Error bounds on the dipole moment μ_z of HNS

HNS lies in the yz plane, with z pointing from N to S and H on the +y side. It has N–H = 1.04 Å, N–S = 1.58 Å and ∠HNS = 109°. Ĥ is the Coulomb Hamiltonian of 12 electrons (12 more are frozen) in 9 orbitals: 6a′² 7a′² 8a′² 9a′² 2a″² 10a′² of Hartree–Fock (RHF) in cc-pVDZ, and the 3 virtual combinations closest to the STO-3G space. Its rounded integrals define a finite-basis problem, not the continuum one. Energies are in mEh, with totals counted from E(RHF) = −452.482 Eh. The Fock levels are 6a′ −1221 (60% on N), 7a′ −855 (54% on S), 8a′ −630 (49% on N), 9a′ −531 (61% on N), 2a″ −464 (51% on S), 10a′ −348 (80% on S), 3a″ 95 (51% on N), 11a′ 449 (54% on S) and 12a′ 550 (52% on H). Percentages are uncertified weights of orbitals on atoms and, below, of vectors in excitations i → a of the RHF determinant (only the largest are listed).

ψ is the lowest of 1316 ¹A′ states (in Cs), and A is the dipole moment μ_z, Σqz over all charges q, about the centre of nuclear charge (in D). Operators are projected on these states. Atomic orbitals are the valence STO-3G functions, projected on the active orbitals and Löwdin-orthogonalized. Enclose ⟨A⟩ in ψ from the means E, a and standard deviations σ, Δ of Ĥ, A in trial states φ: Ritz vectors in the Hartree–Fock determinant's Krylov spaces. A sharp floor under the second level may be used. Bounds are rounded outwards. Widths are taken from the printed bounds; other table entries, intermediate steps and diagnostics use unrounded values.

As an exception, ratios quoted in the text come from the printed numbers. Bounds on sin θ are rounded up, and the worst-case cos θ down.

The one-electron matrix of A has the rounded eigenvalues −5.23, −2.81, −2.29, −0.6, 3.34, 4.78, 4.86, 6.71, 6.98, and the frozen electrons add −15.99. Filling the unrounded ones from either end with 6 pairs gives A₋ = −21.7 ≤ A ≤ A₊ = 36.2. Shell by shell, RHF gives −15.989 (frozen electrons) + 2×2.972 (6a′) + 2×1.156 (7a′) + 2×1.762 (8a′) + 2×2.074 (9a′) + 2×1.335 (2a″) − 2×1.276 (10a′) ≈ 0.06. The determinant's Δ² = 2×3.53² (2a″ → 3a″) + 2×2.52² (9a′ → 11a′) + 2×1.84² (8a′ → 11a′) + 2×0.982² (10a′ → 12a′) + 2×0.782² (9a′ → 12a′) + … ≈ 6.93², and its σ² = 405² is 14% 9a′ 2a″ → 3a″ 11a′, 13% 2a″² → 3a″² and 9.2% 6a′ 2a″ → 3a″ 11a′. The second ¹A′ level (72% 10a′² → 3a″²), rounded down, is β = 116. A verified Cholesky factorization of Ĥ − β plus a rank-one term proves that only ψ lies below it (this step needs the whole matrix, and is not timed below).

Write ψ = φ cos θ + χ sin θ, with χ ⊥ φ. Any admixture of levels above β adds to the spread of φ's energy, so (Temple, Eckart) tan θ ≤ σ/(β − E), which for Krylov 2 is 165.6/(116 + 87.9): at worst, sin θ = 0.631 and cos θ = 0.7757. If B ⪰ 0 has mean b in φ, Cauchy–Schwarz gives ⟨B⟩ ≥ ⟨ψ|B|φ⟩²/b ≥ (b cos θ − Δ sin θ)²/b for a positive bracket (Weinhold). Here a = 0.03 and Δ = 6.007. For B = A + 21.7 the bracket is 21.73×0.7757 − 6.007×0.631 = 13.07, so ⟨A⟩ ≥ −21.7 + 13.07²/21.73 ≈ −13.9. For B = 36.2 − A the bracket is 36.17×0.7757 − 6.007×0.631 = 24.27, so ⟨A⟩ ≤ 36.2 − 24.27²/36.17 ≈ 20.

The same steps for each trial state, with the milliseconds taken to find it, give:
φ | dimension | ms | E | σ | a | Δ | sin θ ≤ | lower | upper
RHF | 1 | <0.1 | 0.0 | 405 | 0.06 | 6.93 | 0.962 | A₋ | 36.0
Krylov 2 | 2 | 3 | −87.9 | 166 | 0.03 | 6.01 | 0.631 | −13.9 | 19.9
Krylov 4 | 4 | 6 | −103.8 | 56.0 | 0.09 | 5.51 | 0.247 | −3.8 | 4.9
Krylov 6 | 6 | 8 | −105.9 | 21.9 | 0.13 | 5.46 | 0.0985 | −1.2 | 1.6
Krylov 8 | 8 | 10 | −106.1 | 8.17 | 0.15 | 5.48 | 0.0368 | −0.29 | 0.60
Krylov 12 | 12 | 13 | −106.2 | 2.68 | 0.17 | 5.47 | 0.0121 | 0.03 | 0.31
Krylov 16 | 16 | 17 | −106.2 | 0.525 | 0.169 | 5.47 | 0.00237 | 0.143 | 0.196
Krylov 24 | 24 | 25 | −106.2 | 0.0166 | 0.1666 | 5.48 | 7.49×10⁻⁵ | 0.1658 | 0.1675

The RHF value, 0.05759, is first excluded by Krylov 16, and Krylov 24 proves that correlation in this space raises ⟨A⟩ by 0.1082 to 0.1100 D. ⟨A⟩ is positive, as Krylov 12 is the first to prove. The width at Krylov 24 is 1.6% of 0.109, the distance from RHF's 0.058 to the uncertified true 0.167.

Diagonalization (uncertified) gives E₀ = −106.18 and ⟨A⟩ = 0.16662, and locates the slack. For some of the trial states, the table compares the bound on sin θ that an exact E₀ would allow with the true value, and then shows what the error χ is made of and how much it changes ⟨A⟩:
φ | E − E₀ | Eckart's √((E − E₀)/(β − E₀)) | true sin θ | χ | cosine of χ and (A − a)φ | linear term, sin 2θ ⟨χ, Aφ⟩ | ⟨A⟩ − a
Krylov 2 | 18 | 0.29 | 0.15 | 82% doubles | 0.098 | 0.17 | 0.13
Krylov 4 | 2.4 | 0.11 | 0.061 | 83% doubles | 0.13 | 0.087 | 0.080
Krylov 6 | 0.29 | 0.037 | 0.022 | 73% doubles | 0.14 | 0.033 | 0.033
Krylov 8 | 0.056 | 0.016 | 0.012 | 77% doubles | 0.14 | 0.018 | 0.019
Krylov 12 | 0.0056 | 0.0051 | 0.0038 | 90% doubles | 0.027 | 0.0011 | 0.0011

At Krylov 4, the bound on sin θ is 4.0 times the truth: it allows for an error only 222 above E₀, while the root-mean-square excitation is 922. For Krylov 4, (A − a)φ is 89% singles and χ mainly doubles, and taking the two as parallel overstates the linear term 7.7-fold.

With Krylov 24's sin θ ≤ 7.49×10⁻⁵, other observables are bounded too:
observable | range | RHF | a | Δ | lower | upper
local spin of S, S² of the electrons in its valence atomic orbitals | [0, 3.75] | 0.7411 | 0.96790 | 0.759 | 0.96778 | 0.96802
spatial extent, Σr² over the 12 active electrons, about the centre of nuclear charge (in a₀²) | [57.1, 94.1] | 74.8391 | 74.8916 | 5.21 | 74.8908 | 74.8925

Varying ∠HNS, with new orbitals, Krylov 24 gives:
∠HNS | β − E | σ | sin θ ≤ | range | a | Δ | lower | upper
90° | 238 | 0.0124 | 5.23×10⁻⁵ | [−20.1, 34.4] | 0.4393 | 5.26 | 0.4387 | 0.4399
109° | 222 | 0.0166 | 7.49×10⁻⁵ | [−21.7, 36.2] | 0.1666 | 5.48 | 0.1658 | 0.1675
120° | 204 | 0.0200 | 9.79×10⁻⁵ | [−22.5, 37.2] | −0.0254 | 5.66 | −0.0265 | −0.0242
140° | 164 | 0.0291 | 0.000178 | [−24, 38.7] | −0.4532 | 5.94 | −0.4554 | −0.4511
160° | 125 | 0.107 | 0.000856 | [−24.9, 39.7] | −0.931 | 6.04 | −0.942 | −0.920

So ⟨A⟩ falls at each step from 90° to 160°, and it has opposite signs at 109° and 120°.